An organic radical with 11 nuclei, in a field

An electron spin 1/2 has H = 300 Sᶻ + Σ A S·I (model values, MHz) with 6 × ¹H (I = 1/2, A = 60), 4 × ¹³C (I = 1/2, A = 40) and 1 × ¹³C (I = 1/2, A = 20). Bound the lowest energy E at M = Sᶻ + Σ Iᶻ = −4, 0 and 2.

Bounds are rounded outwards (lower ones down, upper ones up), and the pieces' minima and the coefficients in Hψ/ψ are rounded down. Gains and percentages come from the printed bounds.

A star of bonds has no sign problem, so by Perron–Frobenius each group's total spin K is maximal in the lowest state, K = (3, 2, 1/2). Give each a piece A S·K + βSᶻ − μm, with m = Sᶻ + Kᶻ. These sum to H − μM if Σβ = 300 + 2μ, and then E ≥ μM + the sum of their minima. Their lower Breit–Rabi levels are −A/4 − μm − ½√(A²(K+½)² + 2Aβm + β²), or AK/2 ± β/2 − μm in the stretched states m = ±(K+½). With μ = 0, β = (154, 105, 41) gives E ≥ −183.832 − 101.686 − 27.809 = −313.327 at every M.

Barta's bound is E ≥ min Hψ/ψ for any ψ > 0, with the off-diagonal elements made negative. View a group as 2K qubits with n up, and take ψ = Π zⁿ. To the diagonal energy, flip-flops add −Σ|A|z(2K − n)/2 with the electron up, and −Σ|A|n/(2z) with it down.

M = −4. The basis state Sᶻ = −1/2, Kᶻ = (−1, −2, −1/2) gives E ≤ −(300 − 60×1 − 40×2 − 20×1/2)/2 = −75. With μ = −30 the minima are:
  A = 60, β = 179, at m = −5/2: −15 − 75 − ½√(210² − 53700 + 179²) ≥ −164.902
  A = 40, β = 76, at m = −3/2: −10 − 45 − ½√(100² − 9120 + 76²) ≥ −95.793
  A = 20, β = −15, at m = −1 (stretched): 5 + 7.5 − 30 ≥ −17.500
So E ≥ −164.902 − 95.793 − 17.500 + 120 = −158.195. With z = (0.79, 0.42, 1), Hψ/ψ is at least:
  electron up, Σn = 1: −170.8 + 53.7n₁ + 28.4n₂ + 20n₃, least at (0, 0, 1): −150.8
  electron down, Σn = 2: −15 − 67.975n₁ − 67.62n₂ − 20n₃, least at (2, 0, 0): −150.95
So E ≥ −150.95 by Barta. Diagonalizing 8 states certifies [−139.625, −139.624], with ⟨Kᶻ⟩ ≈ (−1.64, −1.65, −0.48).

M = 0. The basis state Sᶻ = −1/2, Kᶻ = (3, −2, −1/2) gives E ≤ −(300 + 60×3 − 40×2 − 20×1/2)/2 = −195. With μ = −18 the minima are:
  A = 60, β = 157, at m = 1/2: −15 + 9 − ½√(210² + 9420 + 157²) ≥ −145.794
  A = 40, β = 103, at m = −1/2: −10 − 9 − ½√(100² − 4120 + 103²) ≥ −83.205
  A = 20, β = 4, at m = 0: −5 − ½√(20² + 4²) ≥ −15.199
So E ≥ −145.794 − 83.205 − 15.199 = −244.198. With z = (2.1, 1, 1), Hψ/ψ is at least:
  electron up, Σn = 5: −453 + 93n₁ + 40n₂ + 20n₃, least at (0, 4, 1): −273
  electron down, Σn = 6: −15 − 44.286n₁ − 40n₂ − 20n₃, least at (6, 0, 0): −280.716
So E ≥ −280.716 by Barta. Diagonalizing 20 states certifies [−229.536, −229.535], with ⟨Kᶻ⟩ ≈ (1.16, −0.34, −0.43).

M = 2. The basis state Sᶻ = −1/2, Kᶻ = (3, 0, −1/2) gives E ≤ −(300 + 60×3 − 20×1/2)/2 = −235. With μ = −15 the minima are:
  A = 60, β = 143, at m = 3/2: −15 + 22.5 − ½√(210² + 25740 + 143²) ≥ −142.741
  A = 40, β = 112, at m = −1/2: −10 − 7.5 − ½√(100² − 4480 + 112²) ≥ −84.702
  A = 20, β = 15, at m = −1 (stretched): 5 − 7.5 − 15 ≥ −17.500
So E ≥ −142.741 − 84.702 − 17.500 − 30 = −274.943. With z = (3.78, 6.18, 1), Hψ/ψ is at least:
  electron up, Σn = 7: −1169.8 + 143.4n₁ + 143.6n₂ + 20n₃, least at (6, 0, 1): −289.4
  electron down, Σn = 8: −15 − 37.937n₁ − 23.237n₂ − 20n₃, least at (6, 2, 0): −289.096
So E ≥ −289.4 by Barta. Diagonalizing 16 states certifies [−261.302, −261.301], with ⟨Kᶻ⟩ ≈ (2.16, 0.68, −0.41).

Each bound's distance from the upper end of E's enclosure, relative to that end's gain below the basis state. The last two bounds optimize a log ψ that is quadratic in the n's:
M | gain | pieces | Barta | quadratic, lower | quadratic, upper
−4 | 64.624 | 29% | 18% | −139.625 (<0.01%) | −139.624 (<0.01%)
0 | 34.535 | 42% | 148% | −230.39 (2.5%) | −229.522 (0.038%)
2 | 26.301 | 52% | 107% | −263.52 (8.4%) | −261.269 (0.12%)